How much charge puts SN²²⁺'s 2pπ level at −50?

An electron in ℝ³ has H = −½Δ − λ(16/r_A + 7/r_B) in atomic units, with A and B fixed 0.4 apart. 2pπ is the lowest level with axial angular momentum 1. We enclose the coupling λ at which its energy is −50.

Bounds are rounded outwards (lower ones down, upper ones up), and the denominator ⟨P·WP⟩ is rounded down. Gaps come from the printed bounds.

Put ξ = (r_A+r_B)/0.4, η = (r_B−r_A)/0.4 and ψ = (x+iy)e^(−2ξ)P(ξ,η), with AB along z. Times 2r_Ar_B, the equation becomes LP = λWP, with W = 9.2ξ + 3.6η ≥ 5.6 and
LP = −(ξ²−1)(P_ξξ − 4P_ξ) − 4ξ(P_ξ − 2P) − (1−η²)(P_ηη − 4P) + 4ηP_η.
L is symmetric for the weight [(ξ²−1)(1−η²)]e^(−4ξ), under which ξ and η are independent, with ⟨ξ⟩ = 31/20, ⟨ξ²⟩ = 51/20, ⟨ξ³⟩ = 359/80, ⟨ξ⁴⟩ = 1361/160, ⟨η²⟩ = 1/5, ⟨η⁴⟩ = 3/35, ⟨η⁶⟩ = 1/21, ⟨η⁸⟩ = 1/33 and ⟨η¹⁰⟩ = 3/143.

λ is the lowest eigenvalue of this problem, and Temple's bound needs a floor ρ under the second. The values of 1/λ are the eigenvalues of the attraction relative to −½Δ + 50. For one charge Z they are (1/10)Z times 1/2 (once), 1/3, 1/4, …, from hydrogen's levels at m = 1. By Weyl's inequality, the sum's second is at most A's second plus B's first. So 1/λ₂ ≤ (8/5)(1/3) + (7/10)(1/2), and ρ = 60/53 will do. Adding the two top ones already gives λ ≥ 20/23.

L acts as
L(1) = 4 + 8ξ − 4η²,
L(η) = 8η + 8ξη − 4η³,
L(η²) = −2 + 14η² + 8ξη² − 4η⁴,
L(η³) = −6η + 22η³ + 8ξη³ − 4η⁵,
L(ξ) = −4 + 12ξ² − 4ξη²,
so P = 7 + ξ + 9η + 8η² + 3η³ has LP = 8 + 56ξ + 54η + 12ξ² + 72ξη + 84η² + 60ξη² + 30η³ + 24ξη³ − 32η⁴ − 12η⁵ and WP = 64.4ξ + 25.2η + 9.2ξ² + 86.4ξη + 32.4η² + 73.6ξη² + 28.8η³ + 27.6ξη³ + 10.8η⁴.
Then ⟨P·LP⟩/⟨P·WP⟩ ≈ 2073.53/2023.61, the mean, is between 1.0246 and 1.0247, so λ ≤ 1.0247. The residual f = LP − 1.02WP is
8 − 9.688ξ + 28.296η + 2.616ξ² − 16.128ξη + 50.952η² − 15.072ξη² + 0.624η³ − 4.152ξη³ − 43.016η⁴ − 12η⁵.
Averaged over η, f² is about 371.32 − 582.35ξ + 311.94ξ² − 66.459ξ³ + 6.8435ξ⁴, and its exact coefficients give ⟨f²⟩ ≤ 24.1. The variance is at most ⟨f²/W⟩/⟨P·WP⟩, and W ≥ 5.6 puts that under 24.1/(5.6×2023.61) ≤ 0.00213. Temple's bound, mean − variance/(ρ − mean), is λ ≥ 1.0246 − 0.00213/(60/53 − 1.0247) ≥ 1.004.

Goerisch's device recovers what W ≥ 5.6 wastes: for any polynomial w, ⟨f²/W⟩ ≤ 2⟨fw⟩ − ⟨Ww²⟩ + ⟨(f−Ww)²⟩/5.6. From 4.31 at w = 0, the best w of degrees (0,1) in ξ and η gives 3.77 (λ ≥ 1.0072), (1,2) gives 2.57 (λ ≥ 1.0127), (1,4) gives 1.68 (λ ≥ 1.0168), (2,6) gives 1.48 (λ ≥ 1.0177) and (4,8) gives 1.45 (λ ≥ 1.0179).

At w = 0, dropping any term but the 7 from 7 + ξ + 9η + 8η² + 3η³ leaves [0.27, 1.08] without 9η, [0.66, 1.05] without 8η², [0.957, 1.028] without 3η³ and [0.979, 1.026] without ξ.

Lehmann's method maximizes Temple's bound over all P of given degrees in ξ and η, still with ρ = 60/53. The small w has the same degrees as P, and the large w, which the gap refers to, one more in ξ and two more in η. Each row raises whichever degree turns out to help more.
degrees | λ ≥ (small w) | λ ≥ (large w) | λ ≤ | gap/λ | time
(0,0) | none | 0.504 | 1.094 | 58% | 2 ms
(0,1) | 0.745 | 0.911 | 1.043 | 13% | 3 ms
(0,2) | 0.956 | 0.996 | 1.028 | 3.1% | 6 ms
(0,3) | 0.990 | 1.011 | 1.026 | 1.5% | 6 ms
(1,3) | 1.0187 | 1.0213 | 1.0237 | 0.23% | 20 ms
(1,4) | 1.02253 | 1.02310 | 1.02353 | 0.042% | 30 ms
(2,4) | 1.02319 | 1.02336 | 1.02351 | 0.015% | 60 ms
(2,5) | 1.023438 | 1.023471 | 1.023496 | 0.0024% | 90 ms
(3,5) | 1.0234799 | 1.0234882 | 1.0234946 | 0.00063% | 0.2 s

By scaling, charges 16 and 7 at the distance 0.4λ have the energy (−50)/λ². By the virial theorem, distance times energy falls as they part, so SN²²⁺ at 0.4 has 2pπ above (−50)/1.023488 ≥ −48.86.